Necessary and sufficient conditions for the tail 1/r⁶ with interior r to bind

In the continuum in three dimensions, H = −∇² − g v(r) (ħ = 1, mass ½), with v(r) = r for r < 1 and v(r) = 1/r⁶ beyond. For angular momenta ℓ = 0, 1, 2, 3, 4, 7 and 15, bound the coupling at which the first bound state appears.

Bounds and their coefficients are rounded outwards (lower bounds down, sufficient couplings up). The table of lower bounds and the errors come from the printed numbers.

With t = ln r and λ = ℓ + ½, a sector binds exactly when some w(t), which stands for √r times the radial function, has ∫(w′² + λ²w²) dt < g∫q w² dt, where q = r²v. Hölder's inequality and the sharp Sobolev inequality on the line then require g^p I(p) ≥ C(2λ)^(2p−1), with I(p) = ∫q^p dt and C = p^p Γ(p)²/((p − 1)^(p−1) Γ(2p)) (Glaser–Martin–Grosse–Thirring). p = 1 is Bargmann's condition.

I(1) = ∫₀¹ r² dr + ∫₁^∞ dr/r⁵ = 1/3 + 1/4 = 7/12 ≈ 0.583333, so g ≥ 24λ/7
I(5/4) ≈ 0.466667, so g ≥ 4.7441λ^(6/5)
I(3/2) ≈ 0.388889, so g ≥ 4.7932λ^(4/3)
I(2) = ∫₀¹ r⁵ dr + ∫₁^∞ dr/r⁹ = 1/6 + 1/8 = 7/24 ≈ 0.291667, so g ≥ 4.2761λ^(3/2)
I(3) = ∫₀¹ r⁸ dr + ∫₁^∞ dr/r¹³ = 1/9 + 1/12 = 7/36 ≈ 0.194444, so g ≥ 3.3330λ^(5/3)
I(4) = ∫₀¹ r¹¹ dr + ∫₁^∞ dr/r¹⁷ = 1/12 + 1/16 = 7/48 ≈ 0.145833, so g ≥ 2.7766λ^(7/4)
I(6) = ∫₀¹ r¹⁷ dr + ∫₁^∞ dr/r²⁵ = 1/18 + 1/24 = 7/72 ≈ 0.0972222, so g ≥ 2.2002λ^(11/6)
p → ∞ is Hardy's bound. q peaks at r = 1, and q ≤ 1 gives g ≥ λ².

The resulting lower bounds on g are:
ℓ | p = 1 | 5/4 | 3/2 | 2 | 3 | 4 | 6 | ∞
0 | 1.71 | 2.064 | 1.90 | 1.51 | 1.04 | 0.825 | 0.617 | 0.250
1 | 5.14 | 7.71 | 8.230 | 7.85 | 6.55 | 5.64 | 4.62 | 2.25
2 | 8.57 | 14.2 | 16.26 | 16.90 | 15.3 | 13.8 | 11.8 | 6.25
3 | 12.0 | 21.3 | 25.4 | 27.99 | 26.8 | 24.8 | 21.8 | 12.2
4 | 15.4 | 28.8 | 35.6 | 40.8 | 40.8 | 38.6 | 34.6 | 20.2
7 | 25.7 | 53.2 | 70.3 | 87.8 | 95.77 | 94.3 | 88.4 | 56.2
15 | 53.1 | 127 | 185 | 260 | 321 | 336.1 | 334.7 | 240

Martin's s-wave condition is g² ∫v dr ∫r²v dr ≥ 1. Here ∫v dr = 1/2 + 1/5 = 7/10 = 0.7 and ∫r²v dr = 1/4 + 1/3 = 7/12 ≈ 0.583333, so g ≥ 1.56.

Any trial w gives a sufficient coupling, the left side's integral over the right's. Calogero's has a kink at r = R, and the Sobolev optimizers are smooth.
ℓ = 0: √min(r/R, R/r) with R = 0.97 gives 1/0.45083, or 2.22. √sech(ln(r/0.94)) gives (3π/8)/0.545286, or 2.161.
ℓ = 1: min(r/R, R/r)^(3/2) with R = 0.98 gives 3/0.31034, or 9.67. √sech(3 ln(r/0.96)) gives (9π/8)/0.425096, or 8.315.
ℓ = 2: min(r/R, R/r)^(5/2) with R = 0.98 gives 5/0.23672, or 21.2. sech(5 ln(r/0.96)/2) gives (20/3)/0.388652, or 17.154.
ℓ = 3: min(r/R, R/r)^(7/2) with R = 0.99 gives 7/0.19132, or 36.6. sech(7 ln(r/0.97)/2) gives (28/3)/0.328727, or 28.393.
ℓ = 4: min(r/R, R/r)^(9/2) with R = 0.99 gives 9/0.16059, or 56.1. sech(9 ln(r/0.98)/2) gives 12/0.283807, or 42.29.
ℓ = 7: min(r/R, R/r)^(15/2) with R = 0.99 gives 15/0.10836, or 138.5. sech²(15 ln(r/0.98)/4) gives 24/0.248022, or 96.77.
ℓ = 15: min(r/R, R/r)^(31/2) with R = 1 gives 31/0.057983, or 535. sech³(31 ln(r/0.99)/6) gives (1984/35)/0.166114, or 341.3.

A validated node count gives the true thresholds, and relative errors are measured from the middle of its interval. The table has them for the better upper bound and for the best finite p above. Its last columns share out the latter's loss, unless that is negligible, between the two inequalities, in the true state (uncertified).
ℓ | between | upper bound's error | p | its error | Hölder's share | Sobolev's
0 | 2.0806 and 2.0807 | 3.9% | 5/4 | 0.80% | 76% | 24%
1 | 8.3026 and 8.3027 | 0.15% | 3/2 | 0.88% | 87% | 13%
2 | 17.0922 and 17.0923 | 0.36% | 2 | 1.1% | 78% | 22%
3 | 28.3296 and 28.3297 | 0.22% | 2 | 1.2% | 84% | 16%
4 | 41.943 and 41.944 | 0.83% | 3 | 2.7% | 72% | 28%
7 | 96.617 and 96.618 | 0.16% | 3 | 0.88% | 85% | 15%
15 | 340.20 and 340.21 | 0.32% | 4 | 1.2% | 80% | 20%